Pairing of 54 active electrons in levels of a periodic 6×6 tight-binding lattice: quasi-spin bounds

The model keeps seven levels at ε = 0, 1, 2, 3, 4, 5, 6 (in model units), with room for Ω = 1, 4, 4, 4, 10, 4, 4 time-reversed pairs. All 54 electrons are paired (seniority 0). With p_j pairs in level j, and S₊ = Σ S_j₊ creating a pair in any state,
H = 2 p₂ + 4 p₃ + 6 p₄ + 8 p₅ + 10 p₆ + 12 p₇ − G S₊S₋, G = 0.2.
Bound the lowest energy E in this sector.

Bounds are rounded outwards (lower ones down, upper ones up), and the terms that go into them to the safe side. Gaps come from the printed numbers, unless stated otherwise.

The levels are quasi-spins 1/2, 2, 2, 2, 5, 2, 2, with S_j₊S_j₋ = p_j(Ω_j − p_j + 1). The Fermi sea p = (1, 4, 4, 4, 10, 4, 0) gives E ≤ 168 − 0.2·(1·1 + 4·1 + 4·1 + 4·1 + 10·1 + 4·1) = 162.6. The total quasi-spin is ≤ 31/2, so its Casimir gives S₊S₋ ≤ 27·5 = 135 and E ≥ 168 − 0.2·135 = 141. The state φ that attains 135 fills each level to 27/31, and has energy (27/31)·216 − 27 ≤ 161.13.

Schur complement. The state φ draws 27 of 31 places without replacement, so its energy variance is (27·4/30)·[1840/31 − (216/31)²] ≤ 38.9. Orthogonal to φ the quasi-spin is ≤ 29/2, so S₊S₋ ≤ 26·4 and H ≥ 168 − 0.2·104 = 147.2. With φ's energy rounded down, the lower root of (161.129 − E)(147.2 − E) = 38.9 gives E ≥ 144.81.

Two-level pieces. Write H as a sum of six pieces, each with one step of the spectrum and a share of G, so that E is at least the sum of their minima. With q pairs above level k, a piece is tridiagonal in q, for two quasi-spins that Perron–Frobenius makes maximal.
k | piece | quasi-spins | q | lowest ≥
1 | 2 q − 0.002 S₊S₋ | 1/2, 15 | 26 to 27 | 51.737
2 | 2 q − 0.002 S₊S₋ | 5/2, 13 | 22 to 26 | 43.769
3 | 2 q − 0.018 S₊S₋ | 9/2, 11 | 18 to 22 | 34.115
4 | 2 q − 0.04 S₊S₋ | 13/2, 9 | 14 to 18 | 24.093
5 | 2 q − 0.066 S₊S₋ | 23/2, 4 | 4 to 8 | 3.283
6 | 2 q − 0.072 S₊S₋ | 27/2, 2 | 0 to 4 | −3.961
Piece 1 has diagonal (51.738, 53.784) and off-diagonal −0.002·(√108). Shifted by −51.737, its pivots are 0.00100, 1.6 > 0.
Piece 2 has diagonal (43.77, 45.8, 47.838, 49.884, 51.938) and off-diagonal −0.002·(√460, 24, √450, √208). Shifted by −43.769, its pivots are 0.00100, 0.191, 4.06, 6.11, 8.2 > 0.
Piece 3 has diagonal (34.218, 36.344, 38.542, 40.812, 43.154) and off-diagonal −0.018·(√684, √960, √882, √528). Shifted by −34.115, its pivots are 0.103, 0.0774, 0.408, 6.00, 9.0 > 0.
Summing all six, E ≥ 153.03.

Cauchy–Schwarz. Here the hole ordering S₊S₋ = S₋S₊ + 23 does better. With weights w = 0.0145, 0.0677, 0.0815, 0.1023, 0.3149, 0.1993, 0.2198 of sum 1, S₋S₊ ≤ Σ S_j₋S_j₊/w_j, so H ≥ Σ f_j(p_j) − 4.6 with convex f_j:
f₁ = −(0.2/0.0145)(p + 1)(1 − p), increments 13.79
f₂ = 2 p − (0.2/0.0677)(p + 1)(4 − p), increments −3.91, 2.00, 7.91, 13.82
f₃ = 4 p − (0.2/0.0815)(p + 1)(4 − p), increments −0.91, 4.00, 8.91, 13.82
f₄ = 6 p − (0.2/0.1023)(p + 1)(4 − p), increments 2.09, 6.00, 9.91, 13.82
f₅ = 8 p − (0.2/0.3149)(p + 1)(10 − p), increments 2.92, 4.19, 5.46, 6.73, …, 14.35
f₆ = 10 p − (0.2/0.1993)(p + 1)(4 − p), increments 7.99, 10.00, 12.01, 14.01
f₇ = 12 p − (0.2/0.2198)(p + 1)(4 − p), increments 10.18, 12.00, 13.82, 15.64
The 27 smallest increments end at 13.82 (next: 13.82) and give p = (1, 4, 4, 3, 9, 3, 3), so E ≥ 0 + 8 + 16 + 10.179 + 65.648 + 25.985 + 32.36 − 4.6 ≥ 153.57.

Barta. No off-diagonal element of H is positive, so E is at least the least local energy Hψ/ψ of any ψ > 0. With the amplitude Π x_j^p_j on each placement of the 27 pairs, Hψ/ψ = Σ 2ε_j p_j − G[27 + (Σ p_j/x_j)(Σ (Ω_j − p_j) x_j)]. For x = 1, 0.864, 0.728, 0.592, 0.457, 0.321, 0.186, the five lowest of the 182 fillings p and the highest are
(1, 4, 4, 4, 10, 4, 0): 168 − 0.2·(27 + 52.224·0.744) ≥ 154.82
(1, 0, 4, 4, 10, 4, 4): 208 − 0.2·(27 + 69.1·3.456) ≥ 154.83
(1, 4, 4, 4, 6, 4, 4): 184 − 0.2·(27 + 64.977·1.828) ≥ 154.84
(0, 1, 4, 4, 10, 4, 4): 210 − 0.2·(27 + 69.257·3.592) ≥ 154.84
(1, 4, 0, 4, 10, 4, 4): 200 − 0.2·(27 + 68.2347·2.912) ≥ 154.86
(0, 3, 4, 4, 10, 4, 2): 190 − 0.2·(27 + 60.82·2.236) ≥ 157.40
So E ≥ 154.82.

The projected BCS state (S₁₊ + 0.85 S₂₊ + 0.71 S₃₊ + 0.56 S₄₊ + 0.42 S₅₊ + 0.29 S₆₊ + 0.17 S₇₊)²⁷|0⟩/27! has a squared norm of about 2.34×10⁻¹⁴, the t²⁷ coefficient of (1 + t) (1 + 0.7225 t)⁴ (1 + 0.5041 t)⁴ (1 + 0.3136 t)⁴ (1 + 0.1764 t)¹⁰ (1 + 0.0841 t)⁴ (1 + 0.0289 t)⁴. It has ⟨p⟩ ≈ 0.981, 3.90, 3.85, 3.77, 9.00, 3.23, 2.28 and, from unrounded values, Σ 2ε_j⟨p_j⟩ ≤ 177.37194 and ⟨S₊S₋⟩ ≥ 109.25572, so E ≤ 177.37194 − 0.2·109.25572 ≤ 155.5208. Barta's least and greatest local energies Hψ/ψ for a converged ψ > 0 (182 components, 30 ms) give 155.5133 ≤ E ≤ 155.5134, with ⟨p⟩ ≈ 0.981, 3.90, 3.85, 3.77, 8.99, 3.20, 2.31. That upper bound is a gain of 7.0866 on the sea, of which this projected state misses 0.10%.

The column G = 0.2 gives the gap from each lower bound above to 155.5134, as a share of that gain. The other two use their own gains, and retuned, unrounded bounds.
method | G = 0.05 | G = 0.2 | G = 0.8 | time
Casimir | 5633% | 205% | 27% | <1 ms
Schur | 6004% | 151% | 4.1% | <1 ms
two-level pieces | 330% | 35% | 1.8% | 0.3 s
Cauchy–Schwarz | 0.80% | 27% | 13% | 0.1 s
Barta | 237% | 9.8% | 0.24% | 60 ms